Random springs in a harmonic rectangular lattice: the zero-point energy

Atoms of mass 1 on the infinite rectangular lattice have one displacement x each. A site has 2 horizontal bonds and 2 vertical bonds. A bond costs ½K(x_i − x_j)², with K = 4 (horizontal) and 1 (vertical). Independently, with probability 2/3, each bond has its stiffness multiplied by 1/4.
Bound the quantum ground-state energy per atom, e, with ħ = 1.

Bounds and ranges, including those in percent, are rounded outwards (lower ends down, upper ends up). Gaps and other percentages come from the printed bounds.

Let ξ = 1 or 1/4 be the factor on a bond's stiffness, so that ξ_k = ⟨ξᵏ⟩ = 1/2, 3/8, 11/32, 43/128, 171/512. With D the force-constant matrix in mass-weighted coordinates, e = ½ tr √D per atom. This is 1.49129 to 1.49136 if every ξ = 1, and 0.74564 to 0.74568 if every ξ = 1/4. It is jointly concave in the ξ's and, as a trace norm, jointly convex in their square roots. By Jensen's inequality, the uniform crystal with ξ = 1/2 gives e ≤ 1.0546, and that with ξ = 4/9 = ⟨√ξ⟩² gives e ≥ 0.9941. The latter is also the energy of two pure domains, up to rounding.

At most μ₀ = 1 mode per atom can have ω > 0. The moments μ_k = tr Dᵏ per atom are sums over closed walks on the springs. Staying on one has the weight K(1/m_i + 1/m_j), and stepping to another at the same atom ±K/m. Using one bond j times brings a factor ξ_j:
μ₁ = 10ξ₁ = 5
μ₂ = 68ξ₂ + 66ξ₁² = 42
μ₃ = 520ξ₃ + 1260ξ₁ξ₂ + 240ξ₁³ = 445
μ₄ = 4112ξ₄ + 12576ξ₁ξ₃ + 5778ξ₂² + 9348ξ₁²ξ₂ + 512ξ₁⁴ = 168441/32
μ₅ = 32800ξ₅ + 123600ξ₁ξ₄ + 118500ξ₂ξ₃ + 119700ξ₁²ξ₃ + 99300ξ₁ξ₂² + 39200ξ₁³ξ₂ + 3200ξ₁⁵ = 4236625/64

Now 2e sums ω over the modes, and μ_k sums ω²ᵏ. By Hölder's inequality, e ≤ ½√(μ₀μ₁) ≤ 1.1181 and e ≥ ½√(μ₁³/μ₂) ≥ 0.8625. Polynomials that are nonnegative for ω ≥ 0 and have no odd power beyond ω, summed over the modes, do better:
(ω − 1.5)²(ω − 3.5)²(ω² + 10ω + 30.25) = ω⁶ − 34.25ω⁴ + 576.4375ω² − 1312.5ω + 833.765625 ≥ 0, so 2625e ≤ 833.765625μ₀ + 576.4375μ₁ − 34.25μ₂ + μ₃, or e ≤ 1.0372.
ω(ω − 2)²(ω − 4)²(11ω³ + 132ω² + 556ω + 864) = 11ω⁸ − 456ω⁶ + 6576ω⁴ − 47360ω² + 55296ω ≥ 0, so 110592e ≥ 47360μ₁ − 6576μ₂ + 456μ₃ − 11μ₄, or e ≥ 0.9550.

Such polynomials with n double roots need the moments up to μ_2n, and the best roots are Gauss nodes. The moments are exact, from an expansion in the fluctuations of ξ with the listed number of terms.
n | μ_2n/μ_(2n−1) | terms | e ≥ | e ≤ | gap/upper bound | seconds from n − 1 to n
2 | 11.8 | 111 | 0.971 | 1.037 | 6.4% | 0.002
3 | 13.1 | 819 | 0.9974 | 1.0258 | 2.8% | 0.004
4 | 13.8 | 5708 | 1.0075 | 1.0216 | 1.4% | 0.01
5 | 14.3 | 38428 | 1.0119 | 1.0203 | 0.82% | 0.1
6 | 14.7 | 253320 | 1.0143 | 1.0194 | 0.50% | 0.9
7 | 15.0 | 1647180 | 1.0154 | 1.0190 | 0.35% | 6
In all, 1.0154 ≤ e ≤ 1.0190.

The random mixture lies 2.1% to 2.5% above two pure domains. At other probabilities, with n = 6:
probability | μ₁ | μ₂ | e ≥ | e ≤ | excess over domains
0.1 | 9.25 | 118.09625 | 1.4238 | 1.4271 | 0.4% to 0.8%
0.25 | 8.125 | 95.633 | 1.3220 | 1.3259 | 1.3% to 1.7%
0.5 | 6.25 | 61.90625 | 1.1418 | 1.1465 | 2.0% to 2.6%
0.75 | 4.375 | 32.820 | 0.9483 | 0.9536 | 1.7% to 2.4%
0.9 | 3.25 | 17.59625 | 0.8260 | 0.8312 | 0.7% to 1.4%